A Delsarte–Yudin test of an extended cyclic code of length 64 and dimension 13 over GF(2) as a ground state of 1/r⁴ on S⁶³

N = 8192 classical particles lie on the unit sphere in ℝ⁶⁴, and r is the chord between two. The energy E sums 1/r⁴ over all 33550336 pairs, and E₀ is its minimum. The candidate is the sequences of length 63 over GF(2) that obey the linear recurrence with characteristic polynomial z¹³ + z¹¹ + z⁹ + z⁸ + z⁶ + z⁵ + z³ + 1, each followed by its sum, with each symbol replaced by ±1 and the whole vector normalized.

Bounds are rounded outwards (lower ones down, upper ones up). Unlike other decimals, differences from a bound (also as percentages) use its printed value.

Words that differ in w places have the inner product 1 − (1/32)w. The code is linear, and listing it gives each word's partners as 336 at w = 24, 2688 at w = 28, 2142 at w = 32, 2688 at w = 36, 336 at w = 40, 1 at w = 64.

With t = x·y = 1 − r²/2, a pair has f(t) = 1/(2 − 2t)². The zonal polynomials of S⁶³ are P₁ = t, P₂ = (64t² − 1)/63, P₃ = (22t³ − t)/21, P₄ = (1496t⁴ − 132t² + 1)/1365, P₅ = (952t⁵ − 136t³ + 3t)/819, P₆ = (22848t⁶ − 4760t⁴ + 204t² − 1)/18291, … Decimals are calculated from unrounded values, and then rounded.
t | partners n | f | P₂ | P₃ | P₄ | P₅
−1 | 1 | 1/16 | 1 | −1 | 1 | −1
−1/4 | 336 | 4/25 | 1/21 | −1/224 | −3/2912 | 19/34944
−1/8 | 2688 | 16/81 | 0 | 1/256 | −17/33280 | −9/53248
0 | 2142 | 1/4 | −1/63 | 0 | 1/1365 | 0
1/8 | 2688 | 16/49 | 0 | −1/256 | −17/33280 | 9/53248
1/4 | 336 | 4/9 | 1/21 | 1/224 | −3/2912 | −19/34944
So E/N = ½ Σ n f = 1073.6665. The candidate's structure factors S_k = 1 + Σ n P_k are S₁ = 0, S₂ = 0, S₃ = 0, S₄ = 17/130, S₅ = 0, S₆ = 30149/13936, so it's a 3-design. Any configuration's S_k are sums of squares, and for h = Σ c_k P_k,
2E/N = 8192c₀ − h(1) + Σ n (f − h) + Σ_(k≥1) c_k S_k.
A bound needs h ≤ f and c₁, c₂, … ≥ 0.

In an ideal 5-design, the 8191 partners would have Σt = −1, Σt² = 127, Σt³ = −1, Σt⁴ = 53/11, Σt⁵ = −1. Gauss quadrature puts them at the roots of 198t³ + 66t² − 7t − 1, that is at −0.3907, −0.0886, 0.146, with weights 130.62, 4803.25, 3257.13. Let h touch f nearby. The divided differences of f at −2/5, −2/5, −1/10, −1/10, 1/7, 1/7 are
order 0: 25/196, 25/196, 25/121, 25/121, 49/144, 49/144
order 1: 125/686, 3125/11858, 500/1331, 4795/8712, 343/432
order 2: 11250/41503, 24375/65219, 34475/47916, 26215/26136
order 3: 156250/456533, 213625/335412, 167825/143748
order 4: 0.54277596, 35125/35937
order 5: 0.80063226
Newton's products expand as
t + 2/5 = 2/5 + P₁
(t + 2/5)² = 281/1600 + (4/5) P₁ + (63/64) P₂
(t + 2/5)²(t + 1/10) = 481/16000 + (157/550) P₁ + (567/640) P₂ + (21/22) P₃
(t + 2/5)²(t + 1/10)² = 13141/1760000 + (47/550) P₁ + (44793/108800) P₂ + (21/22) P₃ + (1365/1496) P₄
(t + 2/5)²(t + 1/10)²(t − 1/7) = 3309/12320000 + (2301/297500) P₁ + (1467/21760) P₂ + (63/200) P₃ + (585/748) P₄ + (117/136) P₅
So h = 0.26259972 + 0.54934047 P₁ + 0.84748204 P₂ + 1.097 P₃ + 1.1214097 P₄ + 0.68877922 P₅. The slack f − h = (625/1006236)(t + 2/5)²(t + 1/10)²(t − 1/7)²(1520 − 1289t)/(1 − t)² is nonnegative on [−1, 1). Hence E₀/N ≥ (8192c₀ − h(1))/2 ≈ (8192 × 0.26259972 − 433207/94864)/2, and
1073.325 ≤ E₀/N ≤ 1073.667.

These bounds differ by 0.342, which is 15% of the 2.27 saved over random positions. Of the slack, 24.3% comes from t = −1, 2.8% from t = −1/4, 1.1% from t = −1/8, 9.7% from t = 0, 1.9% from t = 1/8, 38.7% from t = 1/4 and 21.5% from S₄.

Lower degrees give 1023 (degree 1, contacts at −0.0001), 1043 (degree 2, contacts at −1, 0.015), 1071.9 (degree 3, contacts at −0.128, 0.121) and 1072.83 (degree 4, contacts at −1, −0.116, 0.131).